One electron on the bare nuclei of C₂H₄N₂O₂ (SMILES O=[N+]([O-])C1CN1)

The 10 nuclei of C₂H₄N₂O₂ are fixed by this idealized Z-matrix, in bohr and degrees:
O1
N2 O1 2.35
O3 N2 2.35 O1 127
C4 N2 2.8 O1 116 O3 180
C5 C4 2.85 N2 116 O1 −95
N6 C5 2.75 C4 60 N2 −115
H7 C4 2.05 N2 113 O1 50
H8 C5 2.05 C4 120 N6 105
H9 C5 2.05 C4 118 N6 −105
H10 N6 1.95 C4 108 C5 −105
One nonrelativistic electron in ℝ³ has H = −½Δ − Σ Zᵢ/rᵢ in atomic units. We enclose the deepest levels of this ion, C₂H₄N₂O₂⁴⁵⁺.

Bounds are rounded outwards (lower ones down, upper ones up). Percentages come from the printed numbers.

Near a nucleus Z, the other 9 attract by Φ + U₁ + U₂ + …, where the multipole Uₗ has the angular mean square (Mₗrˡ)²/(2l+1), so M₁ is the field. Its 1s level should be near e = −Z²/2 − Φ. Distances are shown rounded, but all sums use them unrounded.
O1: Φ = 7/2.35 + 8/4.21 + 6/4.37 + 6/6.15 + 7/6.95 + 1/4.93 + 1/6.41 + 1/7.45 + 1/7.24 ≈ 8.867, so e ≈ −40.867. The fields, 1.3 from N2, 0.45 from O3, 0.31 from C4, 0.16 from C5 and 5 more, combine to M₁ = 2.25; M₂ = 0.678 and M₃ = 0.244.
N2: Φ = 2×8/2.35 + 6/2.8 + 6/4.79 + 7/4.94 + 1/4.07 + 1/5.17 + 1/6.48 + 1/4.98 ≈ 12.416, so e ≈ −36.916. The fields, 1.4 from O1, 1.4 from O3, 0.77 from C4, 0.29 from N6 and 5 more, combine to M₁ = 0.262; M₂ = 0.859 and M₃ = 0.499.
O3: Φ = 8/4.21 + 7/2.35 + 6/4.40 + 6/6.02 + 7/5.46 + 1/5.90 + 1/5.97 + 1/7.97 + 1/4.63 ≈ 9.202, so e ≈ −41.202. The fields, 1.3 from N2, 0.45 from O1, 0.31 from C4, 0.23 from N6 and 5 more, combine to M₁ = 2.23; M₂ = 0.651 and M₃ = 0.240.
C4: Φ = 8/4.37 + 7/2.8 + 8/4.40 + 6/2.85 + 7/2.80 + 1/2.05 + 1/4.26 + 1/4.22 + 1/3.88 ≈ 11.970, so e ≈ −29.970. The fields, 0.89 from N2, 0.89 from N6, 0.74 from C5, 0.42 from O1 and 5 more, combine to M₁ = 1.26; M₂ = 0.503 and M₃ = 0.269.
C5: Φ = 8/6.15 + 7/4.79 + 8/6.02 + 6/2.85 + 7/2.75 + 1/4.27 + 2×1/2.05 + 1/3.91 ≈ 10.209, so e ≈ −28.209. The fields, 0.93 from N6, 0.74 from C4, 0.30 from N2, 0.24 from H8 and 5 more, combine to M₁ = 1.77; M₂ = 0.377 and M₃ = 0.208.
N6: Φ = 8/6.95 + 7/4.94 + 8/5.46 + 6/2.80 + 6/2.75 + 1/4.12 + 1/4.10 + 1/4.08 + 1/1.95 ≈ 9.602, so e ≈ −34.102. The fields, 0.79 from C5, 0.76 from C4, 0.29 from N2, 0.27 from O3 and 5 more, combine to M₁ = 1.93; M₂ = 0.338 and M₃ = 0.164.

Cutting space into disjoint balls and their exterior, with Neumann conditions, lowers every level. For a nucleus alone in a ball of radius d, the slopes of hydrogen's regular s and p solutions at Zd give floors, in units of Z²: O (d = 0.7) has its first two levels above −0.503×64 and −0.181×64; N (d = 0.8) has its first two levels above −0.503×49 and −0.181×49; C (d = 0.9) has its first two levels above −0.504×36 and −0.183×36; H (d = 0.5) has no level under −3.056. In N2's ball the others attract by at most Σ Z/(distance − 0.8) ≈ 2×8/1.55 + 6/2 + 6/3.99 + 7/4.14 + 1/3.27 + 1/4.37 + 1/5.68 + 1/4.18, which rounds up to 17.5. The exterior's potential is harmonic, so it is lowest on some ball's surface. For each ball, here are that attraction, the floors under its first two levels, and the floor under the potential on its surface.
ball | others | first | second | surface
O1 | 11.1 | −43.3 | −22.7 | −22.6
N2 | 17.5 | −42.2 | −26.4 | −26.3
O3 | 11.6 | −43.8 | −23.2 | −23.1
C4 | 16.9 | −35.1 | −23.5 | −23.6
C5 | 14.2 | −32.4 | −20.8 | −20.9
N6 | 12.6 | −37.3 | −21.5 | −21.4
H10 (the worst H) | 13.8 | −16.9 | – | −15.8
So at most 6 levels lie under ρ = −26.4, set by N2's second level, and the ground energy is at least −43.8, against −1058 for the united atom.

With that count, Temple's lower bound lies about σ²/(−26.4 − e) under the energy of a trial function with variance σ². A plain 1s has σ² ≈ M₁²/Z² + 9M₂²/2Z⁴ + 45M₃²/Z⁶. The factor 1 + Σ Uₗ(1/(lZ²) + r/((l+1)Z)), over l ≤ L, cancels those multipoles and gains about 9M₁²/4Z⁴ + 15M₂²/2Z⁶ + 525M₃²/8Z⁸.
O1: σ² ≈ 2.25²/64 + 0.678²/910 + 0.244²/5825 ≈ 0.080, and with every remainder bounded it is at most 0.080, costing 0.080/14.5 = 0.0055. Polarizing gains 0.0028 + 1.3×10⁻⁵ + 2.3×10⁻⁷, and leaves σ² ≤ 0.00080, 7.9×10⁻⁵, 6.3×10⁻⁵ for L = 1, 2, 3.
N2: σ² ≈ 0.262²/49 + 0.859²/534 + 0.499²/2614 ≈ 0.0029, and with every remainder bounded it is at most 0.0030, costing 0.0030/10.5 = 0.00029. Polarizing gains 6.4×10⁻⁵ + 4.7×10⁻⁵ + 2.8×10⁻⁶, and leaves σ² ≤ 0.0016, 0.00012, 5.8×10⁻⁶ for L = 1, 2, 3.
O3: σ² ≈ 2.23²/64 + 0.651²/910 + 0.240²/5825 ≈ 0.078, and with every remainder bounded it is at most 0.079, costing 0.079/14.8 = 0.0053. Polarizing gains 0.0027 + 1.2×10⁻⁵ + 2.3×10⁻⁷, and leaves σ² ≤ 0.00074, 7.5×10⁻⁵, 6.0×10⁻⁵ for L = 1, 2, 3.
C4: σ² ≈ 1.26²/36 + 0.503²/288 + 0.269²/1037 ≈ 0.045, and with every remainder bounded it is at most 0.046, costing 0.046/3.57 = 0.013. Polarizing gains 0.0028 + 4.1×10⁻⁵ + 2.8×10⁻⁶, and leaves σ² ≤ 0.0011, 0.00017, 7.3×10⁻⁵ for L = 1, 2, 3.
C5: σ² ≈ 1.77²/36 + 0.377²/288 + 0.208²/1037 ≈ 0.088, and with every remainder bounded it is at most 0.088, costing 0.088/1.81 = 0.049. Polarizing gains 0.0054 + 2.3×10⁻⁵ + 1.7×10⁻⁶, and leaves σ² ≤ 0.0013, 0.00032, 0.00027 for L = 1, 2, 3.
N6: σ² ≈ 1.93²/49 + 0.338²/534 + 0.164²/2614 ≈ 0.076, and with every remainder bounded it is at most 0.076, costing 0.076/7.70 = 0.0099. Polarizing gains 0.0035 + 7.3×10⁻⁶ + 3.1×10⁻⁷, and leaves σ² ≤ 0.00047, 0.00011, 9.5×10⁻⁵ for L = 1, 2, 3.

Lehmann's method treats the 6 functions together: if (H−λ)(H−ρ) is negative on the span of m of them, m levels lie between λ and ρ. Terms between sites are bounded by Cauchy–Schwarz. This and Ritz's upper bounds take 1.3 s of interval arithmetic. The table has each level's enclosure without polarization, its widths before rounding as L grows, and the best enclosure.
level | near | L=0 | widths at L=1, 2, 3 | best | width/Φ
1 | O3 | [−41.2073, −41.2019] | 5×10⁻⁵, 5×10⁻⁶, 4×10⁻⁶ | [−41.204731, −41.204727] | 4×10⁻⁵%
2 | O1 | [−40.8728, −40.8672] | 5×10⁻⁵, 5×10⁻⁶, 4×10⁻⁶ | [−40.870031, −40.870027] | 5×10⁻⁵%
3 | N2 | [−36.91633, −36.91604] | 0.0001, 1×10⁻⁵, 6×10⁻⁷ | [−36.9161565, −36.9161558] | 6×10⁻⁶%
4 | N6 | [−34.1119, −34.1019] | 6×10⁻⁵, 1×10⁻⁵, 1×10⁻⁵ | [−34.10548, −34.10546] | 0.0002%
5 | C4 | [−29.983, −29.969] | 0.0003, 4×10⁻⁵, 2×10⁻⁵ | [−29.97250, −29.97248] | 0.0002%
6 | C5 | [−28.258, −28.209] | 0.0007, 0.0002, 0.0001 | [−28.2147, −28.2144] | 0.003%

The O levels spread over at least 0.334, from O3 up to O1. The N levels spread over at least 2.81, from N2 up to N6. The C levels spread over at least 1.75, from C4 up to C5. To more digits C5's e is in [−28.2090108, −28.2090107], so level 6 lies between 0.00538 and 0.00569 below it. The balls' −43.8 was 6.3% too low.